A lower bound on the ⁴P energy of Ge²⁷⁺, starting from three moments of the distance between electrons

In Ge²⁷⁺, N = 5 electrons move around a fixed nucleus of charge Z = 32. In atomic units their nonrelativistic Hamiltonian is H = Σ h_i + Σ 1/r_ij, with h = −½∇² − Z/r and the second sum over the 10 pairs. We bound E, the lowest energy with total spin S = 3/2, orbital angular momentum L = 1 and even parity, in the continuum and not just in a basis set. H conserves those and the z components of S and L, so we fix them all. States and levels of H always mean those of this sector. Working is shown rounded, but the final bounds have been verified in interval arithmetic from the exact integrals. Bounds on E are rounded outwards, and the windows between them come from the printed numbers. Some other working uses unrounded values, so its last digits may not match, and a number printed as zero may only be small.

Shells and pairs
The levels of h are −Z²/2n², which is −512 for the K shell (1s) and −128 for the L shell (2s and 2p). Call everything orthogonal to them external, or X. There h ≥ −Z²/18 = −56.9. The lowest occupation of the shells is K²L³, with a one-electron energy of −(11/8)Z² = −1408. Its only ⁴P term comes from the configuration 1s² 2s 2p².

The mean of any function of r₁₂ in a pair state is a combination of the direct and exchange radial integrals F^k and G^k of its k-th Legendre component. For Z = 1 these are:
integral | r₁₂ | 1/r₁₂ | 1/r₁₂²
F⁰(1s,1s) | 35/16 | 5/8 | 2/3
F⁰(1s,2s) | 1007/162 | 17/81 | 0.09007
G⁰(1s,2s) | −896/19683 | 16/729 | 512/10935
F⁰(1s,2p) | 2549/486 | 59/243 | 0.08833
G¹(1s,2p) | −896/2187 | 112/2187 | 256/3645
F⁰(2s,2s) | 2167/256 | 77/512 | 4/105
F⁰(2s,2p) | 2001/256 | 83/512 | 17/420
G¹(2s,2p) | −837/256 | 45/512 | 3/56
F⁰(2p,2p) | 1815/256 | 93/512 | 11/210
F²(2p,2p) | −165/256 | 45/512 | 2/21

They scale as 1/Z, Z and Z². Here are the pair states at Z = 32, with the mean number of pairs that the ⁴P term has in each.
pair | number | integrals | ⟨r₁₂⟩ | ⟨1/r₁₂⟩ | ⟨1/r₁₂²⟩
1s² ¹S | 1 | F⁰ | 0.06836 | 20.00 | 682.7
1s2s ¹S | 1/2 | F⁰ + G⁰ | 0.1928 | 7.418 | 140.2
1s2s ³S | 3/2 | F⁰ − G⁰ | 0.1957 | 6.014 | 44.28
1s2p ¹P° | 1 | F⁰ + (1/3)G¹ | 0.1596 | 8.316 | 114.4
1s2p ³P° | 3 | F⁰ − (1/3)G¹ | 0.1682 | 7.223 | 66.48
2s² ¹S | 0 | F⁰ | 0.2645 | 4.812 | 39.01
2s2p ¹P° | 0 | F⁰ + (1/3)G¹ | 0.2102 | 6.125 | 59.73
2s2p ³P° | 2 | F⁰ − (1/3)G¹ | 0.2783 | 4.250 | 23.16
2p² ¹S | 0 | F⁰ + (2/5)F² | 0.2135 | 6.938 | 92.65
2p² ³P | 1 | F⁰ − (1/5)F² | 0.2256 | 5.250 | 34.13
2p² ¹D | 0 | F⁰ + (1/25)F² | 0.2208 | 5.925 | 57.54
The pairs 2s² ¹S and 2p² ¹S have the same symmetry. The element between them, −G¹(2s,2p)/√3, is 0.05899 for r₁₂ and −1.624 for 1/r₁₂.

The upper bound
Summed over the pairs, the repulsion is 20.00 + (1/2)·7.418 + (3/2)·6.014 + 8.316 + 3·7.223 + 2·4.250 + 5.250 = 76.5, so the hydrogenic state has the energy −1331.5. With Z − q in place of Z in its orbitals, it has −(11/8)(Z² − q²) + 2.390(Z − q). That is least at q = 0.869, and gives E ≤ −1332.5. Hydrogenic orbitals with the separate charges 31.7 for 1s, 30.7 for 2s and 29.7 for 2p, made orthogonal in order of n, give E ≤ −1333.3.

A first lower bound
Bazley's inequality says that 1/r₁₂ ≥ Π(Π r₁₂ Π)⁻¹Π for any projector Π on pair states. For each pair we may choose Π according to where the other electrons are, since that commutes with everything that acts on the pair. Take Π to project on the KK, KL or LL pair states, whichever makes the number of K electrons 2. The resulting Hamiltonian conserves the occupation of the shells. With two K electrons, each pair within the K and L shells keeps a repulsion of 1/⟨r₁₂⟩. The exception is 2s² ¹S with 2p² ¹S, whose 2 × 2 matrix has to be inverted. That gives them 4.029 and 4.991, with −1.113 between them. All other pairs keep nothing.

In K²L³ the repulsion kept is 14.63 + (1/2)·5.186 + (3/2)·5.111 + 6.264 + 3·5.946 + 2·3.593 + 4.433 = 60.6, which gives an energy of −1347.4. In K²L²X, the K and L electrons must have spin 1. Of such terms, 1s² 2s 2p ³P° keeps the least repulsion, 14.63 + (1/2)·5.186 + (3/2)·5.111 + (1/2)·6.264 + (3/2)·5.946 + 3.593 = 40.5. In the same way, each other occupation that occurs in the sector has a floor under its energy.
occupation | one-electron energy ≥ | lowest term | repulsion kept | floor
K²L²X | −1336.9 | 1s² 2s 2p ³P° | 40.5 | −1296.4
K²LX² | −1265.8 | 1s² 2s ²S | 24.9 | −1240.9
KL⁴ | −1024.0 | – | 0 | −1024.0
KL³X | −952.9 | – | 0 | −952.9
KL²X² | −881.8 | – | 0 | −881.8
L⁵ | −640.0 | – | 0 | −640.0
L⁴X | −568.9 | – | 0 | −568.9
L³X² | −497.8 | – | 0 | −497.8
Of the remaining occupations that symmetry doesn't rule out, K²X³ has the lowest floor, −1180.0.
Every floor is higher, so E ≥ −1347.4.

Spending the spare energy
The other occupations have energy to spare, and we can trade it for more repulsion in the lowest one. Write V = 1/r₁₂, W = Π(Π r₁₂ Π)⁻¹Π and Q = 1 − Π. Bazley's inequality loses Δ = ΠVΠ − W. For any operator Y, expanding (1 − r₁₂Y)†V(1 − r₁₂Y) ≥ 0 gives V ≥ Y + Y† − Y†r₁₂Y. With Y = (1 − τ)W + τVΠ, that is V ≥ ΠVΠ − (1 − τ)²Δ + τ(QVΠ + ΠVQ). The last term takes the pair out of Π, and we remove it by completing a square with any κ > 0:
V ≥ ΠVΠ − (1 − τ)²Δ − τ²σ²/κ − κQ, where σ² = ΠV²Π − (ΠVΠ)².
The best τ is Δκ/(Δκ + σ²), which recovers τΔ. In return, a pair that is outside Π now attracts with strength κ. We use this only where the other electrons' shells are those of K²L³ less a pair in Π, with its own κ and τ for KK, KL and LL pairs, and keep Bazley's inequality elsewhere.

For example, 1s2p ³P° has Δ = 7.223 − 1/0.1682 = 1.28 and σ² = 66.48 − 7.223² = 14.3. For small κ a class of pairs recovers about κΔ²/σ². Q can be divided as well. Let a pair with both electrons external pay κ′ in place of κ. If σ′² is the share of σ² that comes from such states, then σ²/κ becomes (σ² − σ′²)/κ + σ′²/κ′. Finding σ′² takes further exact integrals, beyond the three moments. Summed over the pairs:
pairs | Δ | σ² | σ′² | Δ²/σ²
KK | 5.37 | 283 | 196 | 0.10
KL | 8.35 | 143 | 52.9 | 0.49
LL | 2.13 | 16.8 | 6.95 | 0.27

Each other occupation pays for every pair whose removal leaves the same shells as removing a pair from K²L³. Its spare energy, the height of its floor above −1347.4, has to cover both that payment and the gain in the bound.
occupation | spare energy | payment
K²L²X | 51.0 | 2κ_KL + 2κ_LL
K²LX² | 106.5 | κ′_LL
KL⁴ | 323.4 | 4κ_KK + 6κ_KL
KL³X | 394.5 | κ_KK + 3κ_KL
KL²X² | 465.6 | κ′_KL
L⁵ | 707.4 | 10κ_KK
L⁴X | 778.5 | 4κ_KK
L³X² | 849.6 | κ′_KK

The occupation with the least to spare for each payment is K²L²X. A unit of its spare energy buys at first 0.49/2 = 0.24 from KL pairs or 0.27/2 = 0.14 from LL pairs, if κ′ = κ. It pays nothing for KK pairs, so only the other occupations limit κ_KK. We optimize the prices in several forms, to two digits, and note which occupation has the least left over.
form | κ_KK | κ_KL | κ_LL | κ′_KK | κ′_KL | κ′_LL | least left over | gain
all equal | 11 | 11 | 11 | 11 | 11 | 11 | K²L²X | 5.4
only KK pairs | 70 | 0 | 0 | 70 | 0 | 0 | L⁵ | 3.1
only KK and KL pairs | 47 | 21 | 0 | 47 | 21 | 0 | K²L²X | 7.1
only KK and LL pairs | 70 | 0 | 23 | 70 | 0 | 23 | K²L²X | 4.7
κ′ = κ in each class | 54 | 16 | 5.6 | 54 | 16 | 5.6 | K²L²X | 7.6
all free | 55 | 15 | 5 | 830 | 450 | 96 | K²LX² | 9.9

The proof
KK pairs: σ²/κ is 86.5/55 + 196/830 = 1.81, so take τ = 0.75 ≈ 5.37/(5.37 + 1.81). The loss is 0.25²·5.37 + 0.75²·1.81 = 1.35.
KL pairs: σ²/κ is 90.0/15 + 52.9/450 = 6.12, so take τ = 0.58 ≈ 8.35/(8.35 + 6.12). The loss is 0.42²·8.35 + 0.58²·6.12 = 3.53.
LL pairs: σ²/κ is 9.81/5 + 6.95/96 = 2.04, so take τ = 0.51 ≈ 2.13/(2.13 + 2.04). The loss is 0.49²·2.13 + 0.51²·2.04 = 1.04.
So K²L³ keeps a repulsion of 76.5 − 6.0 = 70.5, for an energy of −1337.5. After paying, the lowest other floors are −1240.9 − 96 = −1336.9 for K²LX², −1296.4 − 2·15 − 2·5 = −1336.4 for K²L²X and −1024.0 − 4·55 − 6·15 = −1334.0 for KL⁴.

Result
−1337.5 ≤ E ≤ −1333.3. The window of 4.2 is 5.5% of the hydrogenic state's repulsion, where Bazley's inequality alone left 14.1.